Density-matrix bounds for HPOH⁻ as it twists about P–O, (6e, 6o)

The model geometry is C1, with these bond lengths in Å: P–O 1.78; O–H1 0.96; P–H2 1.47. Angles: H1–O–P 103°, H2–P–O 98°. Dihedral: H1–O–P–H2 −90°. From there the two halves turn rigidly about P–O, until the dihedral H1–O–P–H2 is θ = 0°, 30°, 60°, 90°, 120°, 150° and 180°. At each point H is the Coulomb Hamiltonian of 6 electrons in the 6 natural orbitals of a singlet CASSCF/cc-pVDZ solution, with 10 inner orbitals kept full. This finite model is defined by its integrals in double precision, and its lower bounds say nothing about the continuum.

Orbitals at 90° (main atomic weights):
1: σ(P–H2); P 3p 45%, H2 1s 43%
2: σ(O–H1); O 2p 61%, H1 1s 26%
3: σ(P–O); O 2p 62%, P 3p 21%
4: σ*(P–O, P–H2); P 3p 42%, O 2p 14%, H2 1s 14%, non-valence 14%
5: σ*(O–H1); H1 1s 58%, O 2p 25%, non-valence 10%
6: σ*(P–H2); P 3p 52%, H2 1s 29%, non-valence 13%

E(θ) is H's lowest singlet eigenvalue, in millihartree (mEh) from −416.715 hartree. The correlation energy will mean its depth below the restricted Hartree–Fock solution of H that is reached from Φ, the closed-shell determinant of these orbitals with most weight in that state. How do the lower bounds hold up along this path, and do MP2 or coupled cluster fall below them?

Energy bounds are rounded outwards (lower ones down, upper ones up), and MP2, CCSD and CCSD(T) energies towards E. The bounds' gaps, and the percentages that follow, come from the printed numbers.

⟨H⟩ is linear in the one- and two-electron density matrices (the moments), so its minimum under conditions that every state obeys is a lower bound, here certified in interval arithmetic. The minimizing moments are called the optimum. With annihilators a, occupations n = a†a and their total N, ⟨B†B⟩ ≥ 0 for any linear combination B of monomials aa (D), a†a† (Q) or a†a (G). For aaa (T1) or a†aa (T2), the three-electron terms cancel in ⟨B†B + BB†⟩ ≥ 0. The moments are spin-invariant, and obey the sum rules ⟨X(N − 6)⟩ = ⟨XS_z⟩ = 0 for X = 1 or a†a.

Full CI gives the trial state Ψ, which is numerically exact, so the gaps below are the lower bounds' own slack.
θ | natural occupations | weight of Φ | correlation energy | E ≤
0° | 1.98 1.97 1.97 0.03 0.02 0.02 | 0.96 | 70.0 | −61.685
30° | 1.98 1.97 1.97 0.03 0.02 0.02 | 0.96 | 70.0 | −64.051
60° | 1.98 1.97 1.97 0.03 0.02 0.02 | 0.96 | 69.9 | −68.272
90° | 1.98 1.98 1.97 0.03 0.02 0.02 | 0.96 | 69.8 | −69.879
120° | 1.98 1.98 1.97 0.03 0.02 0.02 | 0.96 | 69.8 | −67.656
150° | 1.98 1.97 1.97 0.03 0.02 0.02 | 0.96 | 69.9 | −63.957
180° | 1.98 1.97 1.97 0.03 0.03 0.02 | 0.96 | 70.0 | −62.209

Lower bounds, with each gap as a share of the correlation energy:
θ | DQ | DQG | DQG+T1 | DQG+T1+T2
0° | −197.7 (194%) | −64.18 (3.6%) | −62.367 (0.97%) | −61.825 (0.20%)
30° | −198.4 (192%) | −66.41 (3.4%) | −64.708 (0.94%) | −64.187 (0.19%)
60° | −199.2 (187%) | −70.37 (3.0%) | −68.878 (0.87%) | −68.400 (0.18%)
90° | −197.8 (183%) | −71.848 (2.8%) | −70.440 (0.80%) | −69.998 (0.17%)
120° | −194.1 (181%) | −69.76 (3.0%) | −68.213 (0.80%) | −67.779 (0.18%)
150° | −190.0 (180%) | −66.37 (3.5%) | −64.534 (0.83%) | −64.086 (0.18%)
180° | −188.4 (180%) | −64.78 (3.7%) | −62.797 (0.84%) | −62.341 (0.19%)
mean seconds | 0.1 | 0.3 | 0.6 | 3.0

Next is the DQG optimum, uncertified. An eigenvalue is the least value of a condition's mean square over B with coefficients of norm 1 (– if above −10⁻⁵).
θ | DQG gap | largest difference from Ψ's occupations | T1 eigenvalue | T2 eigenvalue | gap closed by T1
0° | 2.495 | 0.0018 | −0.0027 | −0.0047 | 73%
30° | 2.359 | 0.0017 | −0.0027 | −0.0046 | 72%
60° | 2.098 | 0.0016 | −0.0027 | −0.0047 | 71%
90° | 1.969 | 0.0014 | −0.0028 | −0.0045 | 72%
120° | 2.104 | 0.0018 | −0.0028 | −0.0045 | 74%
150° | 2.413 | 0.0020 | −0.0029 | −0.0046 | 76%
180° | 2.571 | 0.0021 | −0.0030 | −0.0047 | 77%

At 0°, Ψ has the leading weights |222000⟩ 0.963, |202020⟩ 0.0049, |220200⟩ 0.0047 (digits are occupations of that point's natural orbitals, in order). The DQG optimum violates T1, for example on orbitals 1 [σ(P–H2)], 2 [σ(O–H1)], 5 [σ*(O–H1)] and 6 [σ*(P–H2)]. Take B₁ = a₆↑a₂↑a₁↑ and B₂ = a₅↑a₂↑a₁↑ (braces are anticommutators).
rounded mean of | Ψ | DQG
{B₁†, B₁} = n₁↑n₂↑n₆↑ + (1−n₁↑)(1−n₂↑)(1−n₆↑) = 1 − n₁↑ − n₂↑ − n₆↑ + n₁↑n₂↑ + n₁↑n₆↑ + n₂↑n₆↑ | 0.0036 | 0.0036
{B₂†, B₂} = n₁↑n₂↑n₅↑ + (1−n₁↑)(1−n₂↑)(1−n₅↑) | 0.0009 | 0.0002
{B₁†, B₂} = [n₁↑n₂↑ − (1−n₁↑)(1−n₂↑)]a†₆↑a₅↑ = −(1 − n₁↑ − n₂↑)a†₆↑a₅↑ | −0.0014 | −0.0016
In the last column the cross term's size exceeds the Cauchy–Schwarz limit √(0.0036×0.0002) = 0.0008. For B = B₁ + 2B₂, ⟨B†B + BB†⟩ = 0.0036 + 4×0.0002 − 4×0.0016 = −0.0020, against 0.0016 in Ψ. Alone, this 2×2 block gives E ≥ −64.16, closing 0.8% of the gap.

At 90°, Ψ has the leading weights |222000⟩ 0.964, |202020⟩ 0.0064, |220200⟩ 0.0041. The DQG optimum violates T2, for example on orbitals 2 [σ(O–H1)], 3 [σ(P–O)], 4 [σ*(P–O, P–H2)] and 5 [σ*(O–H1)]. Take B₁ = a†₄↓a₅↑a₃↑, B₂ = a†₂↓a₃↑a₂↑ and B₃ = a†₄↓a₅↑a₂↑.
rounded mean of | Ψ | DQG
{B₁†, B₁} = n₃↑(1−n₄↓)n₅↑ + (1−n₃↑)n₄↓(1−n₅↑) = n₄↓ − n₃↑n₄↓ + n₃↑n₅↑ − n₄↓n₅↑ | 0.0143 | 0.0119
{B₂†, B₂} = n₂↑(1−n₂↓)n₃↑ + (1−n₂↑)n₂↓(1−n₃↑) | 0.0026 | 0.0026
{B₃†, B₃} = n₂↑(1−n₄↓)n₅↑ + (1−n₂↑)n₄↓(1−n₅↑) | 0.0025 | 0.0016
{B₁†, B₂} = −[n₃↑ + (1−n₃↑)]a†₂↓a†₅↑a₄↓a₂↑ = −a†₂↓a†₅↑a₄↓a₂↑ | −0.0014 | −0.0011
{B₁†, B₃} = [(1−n₄↓)n₅↑ − n₄↓(1−n₅↑)]a†₃↑a₂↑ = −(n₄↓ − n₅↑)a†₃↑a₂↑ | 0.0055 | 0.0048
{B₂†, B₃} = [n₂↑ + (1−n₂↑)]a†₃↑a†₄↓a₅↑a₂↓ = a†₃↑a†₄↓a₅↑a₂↓ | −0.0010 | −0.0021
For B = B₁ − B₂ − 2B₃, the last column gives ⟨B†B + BB†⟩ = 0.0119 + 0.0026 + 4×0.0016 + 2×0.0011 − 4×0.0048 − 4×0.0021 = −0.0045, against 0.0037 in Ψ. Alone, this 3×3 block gives E ≥ −71.805, closing 2.2% of the gap.

That optimum also violates T1, for example on orbitals 2 [σ(O–H1)], 3 [σ(P–O)] and 5 [σ*(O–H1)]. Take B₁ = a₅↑a₃↓a₃↑ and B₂ = a₅↑a₃↓a₂↑.
rounded mean of | Ψ | DQG
{B₁†, B₁} = n₃↑n₃↓n₅↑ + (1−n₃↑)(1−n₃↓)(1−n₅↑) = 1 − n₃↑ − n₃↓ − n₅↑ + n₃↑n₃↓ + n₃↑n₅↑ + n₃↓n₅↑ | 0.0140 | 0.0128
{B₂†, B₂} = n₂↑n₃↓n₅↑ + (1−n₂↑)(1−n₃↓)(1−n₅↑) | 0.0019 | 0.0008
{B₁†, B₂} = [n₃↓n₅↑ − (1−n₃↓)(1−n₅↑)]a†₃↑a₂↑ = −(1 − n₃↓ − n₅↑)a†₃↑a₂↑ | 0.0045 | 0.0041
In the last column the cross term's size exceeds the Cauchy–Schwarz limit √(0.0128×0.0008) = 0.0032. For B = B₁ − 3B₂, ⟨B†B + BB†⟩ = 0.0128 + 9×0.0008 − 6×0.0041 = −0.0046, against 0.0041 in Ψ. Alone, this 2×2 block gives E ≥ −71.825, closing 1.2% of the gap.

At 180°, where the DQG gap is largest in mEh, Ψ has the leading weights |222000⟩ 0.963, |211110⟩ 0.0035, |220200⟩ 0.0034. The DQG optimum violates T1, for example on orbitals 1 [σ(O–H1, P–H2)], 2, 3 [σ(P–O, O–H1)], 5 [σ*(O–H1)] and 6 [σ*(P–H2)]. Take B₁ = a₆↑a₂↑a₁↑ and B₂ = a₅↑a₃↑a₂↑.
rounded mean of | Ψ | DQG
{B₁†, B₁} = n₁↑n₂↑n₆↑ + (1−n₁↑)(1−n₂↑)(1−n₆↑) = 1 − n₁↑ − n₂↑ − n₆↑ + n₁↑n₂↑ + n₁↑n₆↑ + n₂↑n₆↑ | 0.00448 | 0.00482
{B₂†, B₂} = n₂↑n₃↑n₅↑ + (1−n₂↑)(1−n₃↑)(1−n₅↑) | 0.00316 | 0.00247
{B₁†, B₂} = −[n₂↑ + (1−n₂↑)]a†₁↑a†₆↑a₅↑a₃↑ = −a†₁↑a†₆↑a₅↑a₃↑ | 0.00333 | 0.00370
In the last column the cross term's size exceeds the Cauchy–Schwarz limit √(0.00482×0.00247) = 0.00345. For B = 2B₁ − 3B₂, ⟨B†B + BB†⟩ = 4×0.00482 + 9×0.00247 − 12×0.00370 = −0.00289, against 0.00640 in Ψ. Alone, this 2×2 block gains next to nothing.

That optimum also violates T2, for example on orbitals 1 [σ(O–H1, P–H2)], 2 [σ(P–O, O–H1)], 4 [σ*(P–O, P–H2)] and 5 [σ*(O–H1)]. Take B₁ = a†₄↓a₅↑a₁↑, B₂ = a†₄↓a₅↑a₂↑ and B₃ = a†₄↓a₄↑a₂↑.
rounded mean of | Ψ | DQG
{B₁†, B₁} = n₁↑(1−n₄↓)n₅↑ + (1−n₁↑)n₄↓(1−n₅↑) = n₄↓ − n₁↑n₄↓ + n₁↑n₅↑ − n₄↓n₅↑ | 0.00944 | 0.00875
{B₂†, B₂} = n₂↑(1−n₄↓)n₅↑ + (1−n₂↑)n₄↓(1−n₅↑) | 0.00704 | 0.00565
{B₃†, B₃} = n₂↑n₄↑(1−n₄↓) + (1−n₂↑)(1−n₄↑)n₄↓ | 0.00642 | 0.00443
{B₁†, B₂} = [(1−n₄↓)n₅↑ − n₄↓(1−n₅↑)]a†₁↑a₂↑ = −(n₄↓ − n₅↑)a†₁↑a₂↑ | −0.00546 | −0.00578
{B₁†, B₃} = [(1−n₄↓) + n₄↓]a†₁↑a†₅↑a₄↑a₂↑ = a†₁↑a†₅↑a₄↑a₂↑ | 0.00059 | 0.00081
{B₂†, B₃} = [n₂↑(1−n₄↓) − (1−n₂↑)n₄↓]a†₅↑a₄↑ = (n₂↑ − n₄↓)a†₅↑a₄↑ | −0.00407 | −0.00369
For B = 2B₁ + 3B₂ + 2B₃, the last column gives ⟨B†B + BB†⟩ = 4×0.00875 + 9×0.00565 + 4×0.00443 − 12×0.00578 + 8×0.00081 − 12×0.00369 = −0.00359, against 0.01716 in Ψ. Alone, this 3×3 block gains next to nothing.

MP2, CCSD (iterated from the CISD amplitudes) and CCSD(T) are floating-point values for the same H, on the restricted Hartree–Fock solution that Φ relaxes to.
θ | HOMO–LUMO gap (hartree) | MP2 | CCSD | CCSD(T)
0° | 0.99 | −45.1 | −61.514 | −61.566
30° | 0.99 | −47.5 | −63.888 | −63.934
60° | 0.99 | −51.7 | −68.127 | −68.160
90° | 0.99 | −53.3 | −69.745 | −69.771
120° | 0.99 | −51.0 | −67.521 | −67.548
150° | 0.99 | −47.3 | −63.809 | −63.845
180° | 0.99 | −45.6 | −62.053 | −62.095
All the values shown lie above the upper bounds, and so above E.

One point's lower bound and another's upper bound enclose E(0°) − E(90°), which the trial energies put at 8.194.
conditions | at least | at most | width over that
DQG | −64.18 − (−69.879) = 5.699 | −61.685 − (−71.848) = 10.163 | 54%
DQG+T1 | −62.367 − (−69.879) = 7.512 | −61.685 − (−70.440) = 8.755 | 15%
DQG+T1+T2 | −61.825 − (−69.879) = 8.054 | −61.685 − (−69.998) = 8.313 | 3.2%
DQG+T1 proves that 90° is the lowest of these points in this orbital space, whereas DQG cannot rule out 60°.